Building Bazley's bound for ¹Σ⁺, ³Σ⁺ and ³Π in Li₂H₂⁶⁺ (line with spacings R, 3R/2 and R, R = 1.25 bohr)

Two electrons move in the continuum around fixed nuclei: Li(1), Li(2), H(1) and H(2) lie on a line in that order, with spacings R, 3R/2 and R, where R = 1.25. In atomic units Ĥ = h₁ + h₂ + 1/r₁₂, with h = −∇²/2 − 3/r_Li(1) − 3/r_Li(2) − 1/r_H(1) − 1/r_H(2). Energies omit the nuclear repulsion, 1/1.25 + 9/1.25 + 3/1.875 + 2·3/3.125 + 3/4.375 ≈ 12.206. The point group is C∞v, of whose rotations about the z axis only multiples of 45° are used to sort the states. In each of the sectors ¹Σ⁺ (totally symmetric), ³Σ⁺ and ³Π (transforming like x), the levels are E₀ ≤ E₁ ≤ …, with each multiplet counted once. Which configurations carry the lower bound on E₀?

Bounds are rounded outwards (lower ones down, upper ones up). Gaps and percentages come from the printed numbers.

The states of h below −1.35 are counted by the eigenvalues above 1 of its Birman–Schwinger kernel. Expanding that in 2024 Sturmians, with a bound on the rest, shows that eigenvalue number 34 is at most 0.989, so there are only 33: 11×σ + 7×π + 3×δ + φ. Gaussian orbitals |i⟩ approximate those, and 4×σ + 2×π more, marked °, allow for correlation. Bounds on their residuals prove h ≥ Σ eᵢ|i⟩⟨i| − 1.35(1 − P), where P projects on all 41. These are the main ones used below, with their radius about the centre of charge, their mean inverse distance from each kind of centre (which shows where they sit) and their e:

orbital | √⟨r²⟩ | ⟨1/r_Li(1)⟩ | ⟨1/r_Li(2)⟩ | ⟨1/r_H(1)⟩ | ⟨1/r_H(2)⟩ | e
1σ | 0.967 | 1.60 | 2.20 | 0.45 | 0.28 | −8.108
2σ | 1.24 | 2.31 | 1.75 | 0.41 | 0.27 | −7.009
1π | 1.43 | 0.84 | 0.94 | 0.41 | 0.27 | −3.901
3σ | 1.67 | 0.46 | 0.78 | 1.15 | 0.58 | −3.815
4σ | 1.8 | 0.84 | 0.87 | 0.40 | 0.28 | −3.213
5σ | 2.2 | 0.75 | 0.72 | 0.66 | 0.58 | −3.029
2π | 1.9 | 0.68 | 0.67 | 0.48 | 0.32 | −2.813
6σ | 2.5 | 0.65 | 0.58 | 0.52 | 0.59 | −2.722
3π | 2.6 | 0.45 | 0.56 | 0.44 | 0.35 | −2.240
4π | 2.7 | 0.45 | 0.43 | 0.45 | 0.37 | −1.977
8σ | 3.1 | 0.37 | 0.51 | 0.48 | 0.58 | −1.909
7π | 3.9 | 0.32 | 0.33 | 0.31 | 0.29 | −1.377
8π° | 2.3 | 1.34 | 0.69 | 0.32 | 0.24 | −0.904
13σ° | 2.2 | 0.85 | 1.29 | 0.47 | 0.33 | −0.843
15σ° | 2.4 | 1.90 | 1.23 | 0.38 | 0.26 | −0.430

Without repulsion a configuration has its bare energy, the sum of its e. A state with an electron outside P is only known to lie above −8.108 − 1.35 = −9.458, a ceiling on every bound from these orbitals. Bazley's projection restores part of the repulsion: by Cauchy–Schwarz, 1/r₁₂ is at least the operator that is (Q r₁₂ Q)⁻¹ on a set Q of configurations and 0 elsewhere, so that replacement lowers every level. A bound is set either by an eigenvalue of the matrix inside Q or by something left outside. Q starts from the lowest configuration. Each later step adds the lowest one outside if that holds the bound down, and otherwise the one that gains most at that step. The first few give a certificate: with their bare energies D on a diagonal and a rounded matrix M ≥ Q r₁₂ Q, completing squares in D + M⁻¹ − x leaves as many negative ones as there are eigenvalues below x. That is done with the exact M⁻¹ and shown rounded, without terms under 0.0005, and rounding M and x can leave it a little below the table's row for the same configurations. The conclusions use each table's last row, and not these short certificates.

¹Σ⁺ has 15·16/2 (σ⊗σ) + 9·10/2 (π⊗π) + 3·4/2 (δ⊗δ) + 1·2/2 (φ⊗φ) = 172 configurations. From above, 256 correlated Gaussians give −14.9101, which leaves 1.3059 to recover from bare (1σ)².

added to Q | its bare energy | bound set by | E₀ ≥ | recovered
(1σ)² | −8.108 − 8.108 = −16.216 | Q's matrix | −15.157 | 81.1%
(2σ)² | −7.009 − 7.009 = −14.018 | 1σ 2σ | −15.117 | 84.2%
1σ 2σ | −8.108 − 7.009 = −15.117 | Q's matrix | −15.101 | 85.4%
1σ 3σ | −8.108 − 3.815 = −11.923 | Q's matrix | −15.092 | 86.1%
1σ 5σ | −8.108 − 3.029 = −11.137 | Q's matrix | −15.083 | 86.8%
1σ 13σ° | −8.108 − 0.843 = −8.951 | Q's matrix | −15.074 | 87.4%
1σ 8σ | −8.108 − 1.909 = −10.017 | Q's matrix | −15.062 | 88.4%
all 172 |  | Q's matrix | −15.002 | 93.0%

For the first three, with x = −15.102:

rows of M | rows of M⁻¹, to four decimals | diagonal of D + M⁻¹ − x
0.945  −0.308  0.101 | 1.1777  0.3311  −0.1081 | 0.0637
−0.308  1.057  −0.118 | 0.3311  1.0563  0.1234 | 2.1403
0.101  −0.118  0.739 | −0.1081  0.1234  1.3877 | 1.3727

The quadratic form is about 2.140(v₂ + 0.155v₁ + 0.058v₃)² + 1.366(v₃ − 0.093v₁)² + 0.0006v₁². Outside Q nothing is below 1σ 3σ at −11.923, so E₀ ≥ −15.102, against the table's −15.101.

³Σ⁺ has 15·14/2 (σ⊗σ) + 9·8/2 (π⊗π) + 3·2/2 (δ⊗δ) = 144 configurations. From above, 256 correlated Gaussians give −14.2636, which leaves 0.8534 to recover from bare 1σ 2σ.

added to Q | its bare energy | bound set by | E₀ ≥ | recovered
1σ 2σ | −8.108 − 7.009 = −15.117 | Q's matrix | −14.379 | 86.5%
2σ 5σ | −7.009 − 3.029 = −10.038 | Q's matrix | −14.370 | 87.5%
2σ 3σ | −7.009 − 3.815 = −10.824 | Q's matrix | −14.358 | 88.9%
2σ 13σ° | −7.009 − 0.843 = −7.852 | Q's matrix | −14.353 | 89.5%
2σ 8σ | −7.009 − 1.909 = −8.918 | Q's matrix | −14.345 | 90.5%
1σ 6σ | −8.108 − 2.722 = −10.830 | Q's matrix | −14.343 | 90.7%
1σ 15σ° | −8.108 − 0.430 = −8.538 | Q's matrix | −14.340 | 91.0%
all 144 |  | Q's matrix | −14.321 | 93.3%

For the first three, with x = −14.359:

rows of M | rows of M⁻¹, to four decimals | diagonal of D + M⁻¹ − x
1.356  −0.210  −0.181 | 0.7617  0.0889  0.0785 | 0.0037
−0.210  2.259  −0.522 | 0.0889  0.4770  0.1129 | 4.7980
−0.181  −0.522  2.348 | 0.0785  0.1129  0.4570 | 3.9920

The quadratic form is about 4.798(v₂ + 0.019v₁ + 0.024v₃)² + 3.989(v₃ + 0.019v₁)² + 0.0006v₁². Outside Q nothing is below 1σ 3σ at −11.923, so E₀ ≥ −14.359, against the table's −14.358.

³Π has 15·9 (σ⊗π) + 9·3 (π⊗δ) + 3·1 (δ⊗φ) = 165 configurations. From above, 256 correlated Gaussians give −11.2103, which leaves 0.7987 to recover from bare 1σ 1π.

added to Q | its bare energy | bound set by | E₀ ≥ | recovered
1σ 1π | −8.108 − 3.901 = −12.009 | Q's matrix | −11.316 | 86.8%
1σ 3π | −8.108 − 2.240 = −10.348 | Q's matrix | −11.304 | 88.3%
2σ 2π | −7.009 − 2.813 = −9.822 | Q's matrix | −11.296 | 89.3%
1π 4σ | −3.901 − 3.213 = −7.114 | Q's matrix | −11.291 | 89.9%
1σ 4π | −8.108 − 1.977 = −10.085 | Q's matrix | −11.288 | 90.3%
1σ 8π° | −8.108 − 0.904 = −9.012 | Q's matrix | −11.284 | 90.8%
1σ 7π | −8.108 − 1.377 = −9.485 | Q's matrix | −11.282 | 91.0%
all 165 |  | Q's matrix | −11.248 | 95.3%

For the first three, with x = −11.297:

rows of M | rows of M⁻¹, to four decimals | diagonal of D + M⁻¹ − x
1.443  −0.300  −0.217 | 0.7200  0.0780  0.0714 | 0.0080
−0.300  2.596  0.188 | 0.0780  0.3963  −0.0290 | 1.3453
−0.217  0.188  1.983 | 0.0714  −0.0290  0.5149 | 1.9899

The quadratic form is about 1.990(v₃ + 0.036v₁ − 0.015v₂)² + 1.345(v₂ + 0.059v₁)² + 0.0007v₁². Outside Q nothing is below 1σ 2π at −10.921, so E₀ ≥ −11.297, against the table's −11.296.

Taking out of the full Q every configuration with an orbital of one symmetry lowers the bounds by:

orbitals | ¹Σ⁺ | ³Σ⁺ | ³Π
σ | 1.214 (to bare (1σ)²) | 0.796 (to bare 1σ 2σ) | 0.761 (to bare 1σ 1π)
π | 0.022 | 0.003 | 0.761 (to bare 1σ 1π)
δ | under 0.001 | under 0.001 | 0.005
φ | under 0.001 | unused | under 0.001

The full bounds took 49 s. In the vector that attains each (uncertified), the slack comes from the projected repulsion and from replacing h by e. Those two parts reach from the unrounded bound up to that vector's own true energy, and so need not add up to the gap to the Gaussians' upper bound. That gap is also given relative to the ionization energy (the ion's ground energy, from a separate trial function, less this level's upper bound: −8.086 + 14.910 = 6.824 for ¹Σ⁺, −8.086 + 14.263 = 6.177 for ³Σ⁺, −8.086 + 11.210 = 3.124 for ³Π).

sector | leading weights | true − projected repulsion | ⟨h₁ + h₂⟩ − bare | gap
¹Σ⁺ | (1σ)² 0.948, (2σ)² 0.035, 1σ 2σ 0.012 | 1.1586 − 1.1021 = 0.0565 | 0.0436 | 0.0919 (1.3%)
³Σ⁺ | 1σ 2σ 0.998, 2σ 5σ 0.00062, 2σ 3σ 0.00049 | 0.7947 − 0.7861 = 0.0086 | 0.0496 | 0.0574 (0.93%)
³Π | 1σ 1π 0.986, 1σ 3π 0.0068, 2σ 2π 0.0024 | 0.7466 − 0.7316 = 0.0150 | 0.0257 | 0.0377 (1.2%)